Frustrating spins 1/2 on a 10-site fragment of the triangular lattice

All 10 sites have spin s = 1/2. H = Σ J Sᵢ·Sⱼ over 13 bonds:
J = 1 on 1–5, 2–7, 3–4, 4–5, 5–6, 5–9, 6–7, 7–8, 7–10
J = x on 1–4, 2–6, 4–9, 6–10
As x rises from 0, bound the first point x* at which the ground state's total spin changes.

Bounds are rounded outwards (lower ones down, upper ones up), and the intercepts and slopes of the states' lines are rounded up. Percentages come from the printed bounds.

Write H = A + xB. For x ≤ 0, Lieb–Mattis applies to the sublattices {1,2,4,6,8,9,10} and {3,5,7}, of spins 7×1/2 = 7/2 and 3×1/2 = 3/2, so S = 2. Let E be the lowest energy with S = 2, and F that of the other 5 sectors. Certified diagonalization (<0.1 s) gives, at x = 0:
S | multiplets | energy ≥ | slope ⟨B⟩ ≤
0 | 42 | −3.171 | −0.285
1 | 90 | −3.401 | 0.513
2 | 75 | −3.559 | 0.727
3 | 35 | −2.766 | 0.962
4 | 9 | −0.420 | 0.943
5 | 1 | 2.249 | 1.001

Split B into solvable pieces, with S(…) summing spins:
  S₄·S(1,9) ≥ −(1/2)×(1 + 1) = −1
  S₆·S(2,10) ≥ −(1/2)×(1 + 1) = −1
So B ≥ −1 − 1 = −2. By Weyl, F ≥ −3.401 − 2x while E's state at x = 0 gives E ≤ −3.558 + 0.727x, so x* ≥ 0.157/2.727 ≥ 0.0575.

E and F are concave, so they lie above their chords and below their states' lines ⟨A⟩ + x⟨B⟩. The spin holds while one of E's lines is under F's chords, and has changed once one of F's lines is under E's chords. A coarse scan first finds the spin changed at x = 0.5, so start there.
x = 0.5: E ≥ −3.308 with line −3.391 + 0.169x, and F ≥ −3.497 (S = 0) with line −3.003 − 0.986x.
  −3.558 + 0.727x minus F's chord is −0.157 at 0 and 0.3025 at 0.5, so x* ≥ 0.5×0.157/0.4595 ≥ 0.17.
  −3.003 − 0.986x minus E's chord is 0.556 at 0 and −0.188 at 0.5, so x* ≤ 0.5×0.556/0.744 ≤ 0.38.
x = 0.3: E ≥ −3.374 with line −3.515 + 0.473x, and F ≥ −3.351 (S = 1) with line −3.267 − 0.277x.
  [0, 0.3] is safe: at worst, at 0.3, −3.373 < −3.351.
  −3.515 + 0.473x minus F's chord is −0.0221 at 0.3 and 0.2185 at 0.5, so x* ≥ 0.3 + 0.2×0.0221/0.2406 ≥ 0.318.
  −3.267 − 0.277x minus E's chord is 0.0239 at 0.3 and −0.0975 at 0.5, so x* ≤ 0.3 + 0.2×0.0239/0.1214 ≤ 0.340.
x = 0.35: E ≥ −3.3513 with line −3.4942 + 0.4084x, and F ≥ −3.3687 (S = 1) with line −3.2161 − 0.4358x.
  −3.4942 + 0.4084x minus F's chord is −0.02068 at 0.3 and 0.01744 at 0.35, so x* ≥ 0.3 + 0.05×0.02068/0.03812 ≥ 0.3271.
  −3.2161 − 0.4358x minus E's chord is 0.02716 at 0.3 and −0.01733 at 0.35, so x* ≤ 0.3 + 0.05×0.02716/0.04449 ≤ 0.3306.
x = 0.329: E ≥ −3.3602 with line −3.5037 + 0.4364x, and F ≥ −3.3603 (S = 1) with line −3.2382 − 0.3706x.
  −3.5037 + 0.4364x minus F's chord is −0.02178 at 0.3 and 0.0001756 at 0.329, so x* ≥ 0.3 + 0.029×0.02178/0.0219556 ≥ 0.3287.
  −3.2382 − 0.3706x minus E's chord is 0.0000726 at 0.329 and −0.01661 at 0.35, so x* ≤ 0.329 + 0.021×0.0000726/0.0166826 ≤ 0.3291.

So 0.3287 ≤ x* ≤ 0.3291. The width is 0.12% of the lower end, and Weyl's bound reached 17% of that end. To first order in x, S = 0 would cross at (−3.171 + 3.559)/(0.727 + 0.285) ≈ 0.383. Classical spins start to cant near 0.333. Further diagonalization finds a ground state with S = 1 at x = 0.33; S = 0 at x = 0.5, 1, 1.5, 2, 3, 5 and 10.